Two-sided bounds on the ionization energies of H₂SiS

H₂SiS is planar (yz), with Si–S in that order along the twofold axis z. It has Si–H = 1.49 Å, Si–S = 1.96 Å and ∠HSiS = 125°. Ĥ is the Coulomb Hamiltonian of 10 electrons (22 more are frozen) in 9 orbitals: 8a₁² 3b₂² 9a₁² 3b₁² 4b₂² of Hartree–Fock (RHF) in cc-pVDZ, and the span of their 4 most occupied MP2 natural virtuals. Its rounded integrals define a finite-basis problem, not the continuum one. Energies are in eV, with totals counted from E(RHF) = −687.626 Eh. The Fock levels are 8a₁ −18.82 (46% on Si), 3b₂ −14.45 (58% on H), 9a₁ −12.62 (65% on S), 3b₁ −10.14 (75% on S), 4b₂ −9.71 (90% on S), 4b₁ 4.15 (68% on Si), 10a₁ 8.42 (42% on Si), 5b₂ 10.17 and 11a₁ 13.64. Percentages are uncertified weights of orbitals on sets of like atoms and, below, of vectors in excitations i → a of the RHF determinant (only the largest are listed).

ψ is the lowest of 1408 ¹A₁ states (in C₂v). Bound the vertical ionization energies I₁ ≤ I₂ ≤ …, counted within each symmetry, to ²B₂, ²B₁ and ²A₁ states of H₂SiS⁺ in the same orbitals, with trial spaces of up to n + 1 holes and n particles (1h, 2h1p, …) and sharp floors under higher levels. Bounds are rounded outwards. Widths are taken from the printed bounds; other table entries, intermediate steps and diagnostics use unrounded values.

As exceptions, the intervals for I + ε and comparisons between bounds come from the printed numbers. In the tables, the Ritz value θ₁ is an upper bound, and so is rounded up.

A converged Temple bound fixes ψ's energy at −1.8787. Counted from there, Ritz values θ_j are upper bounds on I_j. Let W be the Gram matrix of their residuals, with W₁₁ = σ₁². Let β_m be level m + 1, rounded down after an untimed diagonalization and proved by a Cholesky factorization, so that I_(m+1) ≥ β_m. If θ_m < β_m, the eigenvalues of the m×m matrix θ_j δ_jk − W_jk/√((β_m − θ_j)(β_m − θ_k)) are lower bounds on I₁ to I_m (Lehmann; Temple for m = 1).

²B₂ has 2252 states, beginning with 91% 4b₂ hole, 88% 3b₂ hole, 86% 3b₁ 4b₂ → 4b₁ and 69% 3b₁ 4b₂ → 4b₁, and β₁ = 13.53, β₂ = 16.11 and β₃ = 18.14. The bare 4b₂ hole has θ = 9.713 + 1.879, and 25% of its variance is from 2h1p terms; its largest part is 8.7% 9a₁ 3b₁ 4b₂ → 4b₁ 10a₁. At 3h2p, θ₁ = 9.485, θ₂ = 13.737, W₁₁ = 7.789, W₂₂ = 9.477 and |W₁₂| = 0.3142. Temple gives I₁ ≥ 9.485 − 7.789/(13.53 − 9.485) ≈ 7.55. For m = 2 the diagonal is 9.485 − 7.789/6.625 = 8.31 and 13.737 − 9.477/2.373 = 9.74, and the coupling 0.3142/√(6.625×2.373) = 0.0792, so I₁ ≥ 8.30 and I₂ ≥ 9.74.
space | size | ms | θ₁ | σ₁ | I₁ ≥ (m = 1) | I₁ ≥ (m = 2) | I₁ ≥ (m = 3) | I₂ without β₁
1h | 2 | 10 | 11.60 | 8.24 | −23.45 | – | – | ≤ 16.34
2h1p | 31 | 14 | 10.64 | 6.63 | −4.57 | −52.60 | −76.94 | [2.67, 15.28]
3h2p | 215 | 16 | 9.49 | 2.79 | 7.55 | 8.30 | −3.44 | [9.74, 13.74]
4h3p | 744 | 76 | 9.37 | 1.47 | 8.84 | 9.02 | 9.10 | [12.58, 13.62]
5h4p | 1508 | 410 | 9.329 | 0.478 | 9.274 | 9.295 | 9.303 | [13.467, 13.540]
6h5p | 2037 | 1400 | 9.3262 | 0.169 | 9.3193 | 9.3219 | 9.3228 | [13.515, 13.537]
At 5h4p, m = 3 is 2.1 times as tight as Temple. At 3h2p, m = 3 is 6.7 times looser than Temple.

²B₁ has 2168 states, beginning with 93% 3b₁ hole, 73% 4b₂² → 4b₁, 74% 3b₁² → 4b₁ and 93% 3b₂ 4b₂ → 4b₁, and β₁ = 16.52, β₂ = 18.05 and β₃ = 18.74. The bare 3b₁ hole has θ = 10.137 + 1.879, and 14% of its variance is from 2h1p terms; its largest part is 8.7% 9a₁ 3b₁ 4b₂ → 10a₁ 5b₂. At 2h1p, Temple gives I₁ ≥ 11.486 − 6.728²/(16.52 − 11.486) ≈ 2.49.
space | size | ms | θ₁ | σ₁ | I₁ ≥ (m = 1) | I₁ ≥ (m = 2) | I₁ ≥ (m = 3)
1h | 1 | 4 | 12.02 | 7.48 | −0.39 | – | –
2h1p | 22 | 12 | 11.49 | 6.73 | 2.49 | – | –
3h2p | 190 | 14 | 10.30 | 2.30 | 9.44 | −17.68 | –
4h3p | 711 | 53 | 10.23 | 1.40 | 9.91 | 9.97 | 9.99
5h4p | 1457 | 370 | 10.196 | 0.365 | 10.174 | 10.178 | 10.179
6h5p | 1978 | 1000 | 10.1940 | 0.132 | 10.1911 | 10.1917 | 10.1919
At 6h5p, m = 3 is 1.4 times as tight as Temple. At 3h2p, m = 2 is 33 times looser than Temple.

²A₁ has 2256 states, beginning with 91% 9a₁ hole, 77% 8a₁ hole, 80% 9a₁ 3b₁ → 4b₁ and 53% 4b₂² → 10a₁, and β₁ = 17.67, β₂ = 19.21 and β₃ = 19.91. The bare 9a₁ hole has θ = 12.624 + 1.879, and 29% of its variance is from 2h1p terms; its largest part is 13% 9a₁ 3b₁ 4b₂ → 4b₁ 5b₂. At 2h1p, Temple gives I₁ ≥ 13.583 − 6.107²/(17.67 − 13.583) ≈ 4.45.
space | size | ms | θ₁ | σ₁ | I₁ ≥ (m = 1) | I₁ ≥ (m = 2) | I₁ ≥ (m = 3) | I₂ without β₁
1h | 2 | 9 | 14.51 | 7.78 | −4.60 | – | – | ≤ 20.70
2h1p | 32 | 15 | 13.59 | 6.11 | 4.45 | – | – | ≤ 19.29
3h2p | 214 | 18 | 12.53 | 2.70 | 11.11 | 9.18 | −525 | [11.51, 17.95]
4h3p | 748 | 61 | 12.41 | 1.43 | 12.02 | 12.04 | 12.09 | [15.56, 17.75]
5h4p | 1508 | 420 | 12.375 | 0.477 | 12.331 | 12.341 | 12.344 | [17.48, 17.68]
6h5p | 2042 | 1400 | 12.3720 | 0.166 | 12.3667 | 12.3678 | 12.3682 | [17.635, 17.672]
At 5h4p, m = 3 is 1.4 times as tight as Temple. At 3h2p, m = 3 is 380 times looser than Temple.

The best bounds, including those from β, compare with Koopmans' theorem (ε is the Fock level, as rounded) as follows, for the distinct tabulated levels enclosed to within 2 eV:
state | largest part | I | width/I | Koopmans' −ε | I + ε
1 ²B₂ | 91% 4b₂ hole | [9.3228, 9.3262] | 0.036% | 9.71 | [−0.3872, −0.3838]
1 ²B₁ | 93% 3b₁ hole | [10.1919, 10.1940] | 0.021% | 10.14 | [0.0519, 0.0540]
1 ²A₁ | 91% 9a₁ hole | [12.3682, 12.3720] | 0.031% | 12.62 | [−0.2518, −0.2480]
2 ²B₂ | 88% 3b₂ hole | [13.53, 13.537] | 0.052% | 14.45 | [−0.920, −0.913]
2 ²A₁ | 77% 8a₁ hole | [17.67, 17.672] | 0.011% | 18.82 | [−1.150, −1.148]